A donor in a prolate valley and a parabolic well

The masses along x, y and z are 1, 1 and 20. In effective atomic units H = ½p_x² + ½p_y² + 0.025p_z² + 0.00625z² − 1/r. Enclose E, the second level with L_z = m = 0 and even parity under z → −z, in the 3D continuum.

Bounds are rounded outwards (lower ones down, upper ones up). Gaps and percentages come from the printed numbers.

Without the attraction the spectrum starts at E₀ = 0.0125, the zero-point energy of the well.

Lowering every inverse mass to 0.05 and dropping the harmonic term leaves a Coulomb level with n = 2, so E ≥ −1/(2·0.05·2²) ≥ −2.5000.

To prove E ≥ ε, show that H − ε has at most one negative eigenvalue. For a share t of the kinetic energy, write H − ε = [t(p² + λ²)/2 − 1/r] + W. The bracket is diagonal in the Sturmians, which are Coulomb functions with the common exponent λ and ⟨1/r⟩ = 1. Its entries are tλn − 1, with n = radial nodes + ℓ + 1, so only the first few are negative. W is a sum of squares ‖Xψ‖². Projecting each Xψ on a few Sturmians can only lower it, and leaves a finite matrix (Bazley–Fox).

Take t = 0.05, λ = 6.9 and ε = −1.1903, so that W = 0.475(p_x² + p_y²) + 0.00625z² + 0.00005. Drop the last term, which is positive. Let c₁ to c₈ be ψ's coefficients on (nℓ) = 1s, 2s, 3s, 3d, 4s, 4d, 5s, 5d. The bracket is nonnegative on all others, and on these it gives
  −0.655c₁² − 0.31c₂² + 0.035c₃² + 0.035c₄² + 0.38c₅² + 0.38c₆² + 0.725c₇² + 0.725c₈².
Projected on n ≤ 3, the term in p_x² + p_y² adds
  1.967(c₁ + (√2/3)c₂ − (√3/3)c₃ + (√6/3)c₄ − (1/3)c₅ + (1/3)c₆)²
  + 2.185(c₂ − (√2/2)c₅ + (√2/2)c₆)².
The term in z² adds
  1.903e-5(c₁ − 2.121c₂ + 1.732c₃ + 2.449c₄ − 0.5000c₅ − 1.000c₆)²
  + 4.756e-5(c₂ − 2.449c₃ − 1.386c₄ + 2.121c₅ + 2.546c₆ − 0.6325c₇ − 1.058c₈)².
The sum has the diagonal 1.31, 2.31, 0.691, 1.35, 1.69, 1.69, 0.725, 0.725. Eliminating c₈ down to c₁ gives the pivots 0.725, 0.725, 1.69, 0.675, 1.16, 0.053, 0.014, −0.621. With only one negative pivot, E ≥ −1.1903.

Now every square is projected on n ≤ N + 1 and ℓ ≤ max ℓ + 1. The upper bound is Rayleigh–Ritz's on n ≤ N, with its own λ, and both are checked in interval arithmetic.
N | max ℓ | functions | λ | t | lower | upper | gap/binding | seconds, given λ
2 | 1 | 2 | 7 | 0.048 | −1.27 | −0.14 | 2.9 | 0.04
3 | 2 | 4 | 6.5 | 0.049 | −1.20 | −0.19 | 2.6 | 0.04
5 | 4 | 9 | 5 | 0.049 | −0.76 | −0.288 | 1.2 | 0.04
7 | 6 | 16 | 5 | 0.041 | −0.52 | −0.338 | 0.46 | 0.04
10 | 9 | 30 | 4 | 0.049 | −0.411 | −0.364 | 0.12 | 0.04
14 | 13 | 56 | 5 | 0.031 | −0.3867 | −0.3781 | 0.022 | 0.05
20 | 17 | 108 | 5 | 0.03 | −0.38218 | −0.38090 | 0.0032 | 0.06
28 | 21 | 198 | 6 | 0.021 | −0.38151 | −0.381294 | 5.5e-4 | 0.1
40 | 27 | 378 | 8 | 0.012 | −0.381382 | −0.381350 | 8.1e-5 | 0.3
55 | 35 | 684 | 10 | 0.0078 | −0.3813627 | −0.3813556 | 1.8e-5 | 0.8
λ and t are only roughly tuned in each row, so a row can do worse than an earlier bound. The binding energy obeys 0.3938556 ≤ E₀ − E ≤ 0.3938627, and relative gaps use its lower end. The earlier lower bounds fall short of the best upper one by 538% (heaviest mass) and 205% (the worked projection).

At N = 28 and ε = −0.38151, W = 0.4895(p_x² + p_y²) + 0.0145|p_z − ½iz|² + 0.002625z² + 0.01076. Without the term in p_x² + p_y², the bound is −4.6; without |p_z − ½iz|², the bound is −0.52; without z², the bound is −0.3837.

Keeping only the lowest angular momenta, at N = 28 and the same λ, with t searched afresh:
max ℓ | its weight in ψ at N = 55 (uncertified) | lower | upper
0 | 0.6339 | −0.99 | −0.14
2 | 0.1953 | −0.66 | −0.25
4 | 0.0991 | −0.52 | −0.315
6 | 0.0440 | −0.435 | −0.350
8 | 0.0175 | −0.401 | −0.368

The best Ritz function's moments (uncertified) are ⟨1/r⟩ ≈ 0.783, ⟨x² + y²⟩ ≈ 3.29, ⟨z²⟩ ≈ 0.814, ⟨p_x² + p_y²⟩ ≈ 0.498 and ⟨p_z²⟩ ≈ 5.90.

Other levels, bounded the same way:
sector | level | lower | upper | level − E ≥ | ≤
m = 1, even in z | 1 | −0.18145 | −0.18144 | 0.19990 | 0.19993
m = 2, even in z | 1 | −0.06475 | −0.06473 | 0.31660 | 0.31664
m = 0, even in z | 1 | −1.05093 | −1.05088 | −0.66958 | −0.66951

Varying the coefficient of z²:
coefficient of z² | E₀ | binding at least | at most
0.001 | 0.005 | 0.39070 | 0.39073
0.004 | 0.01 | 0.39319 | 0.39323
0.00625 | 0.0125 | 0.39385 | 0.39387
0.016 | 0.02 | 0.39364 | 0.39368
So the binding energy isn't monotonic in it.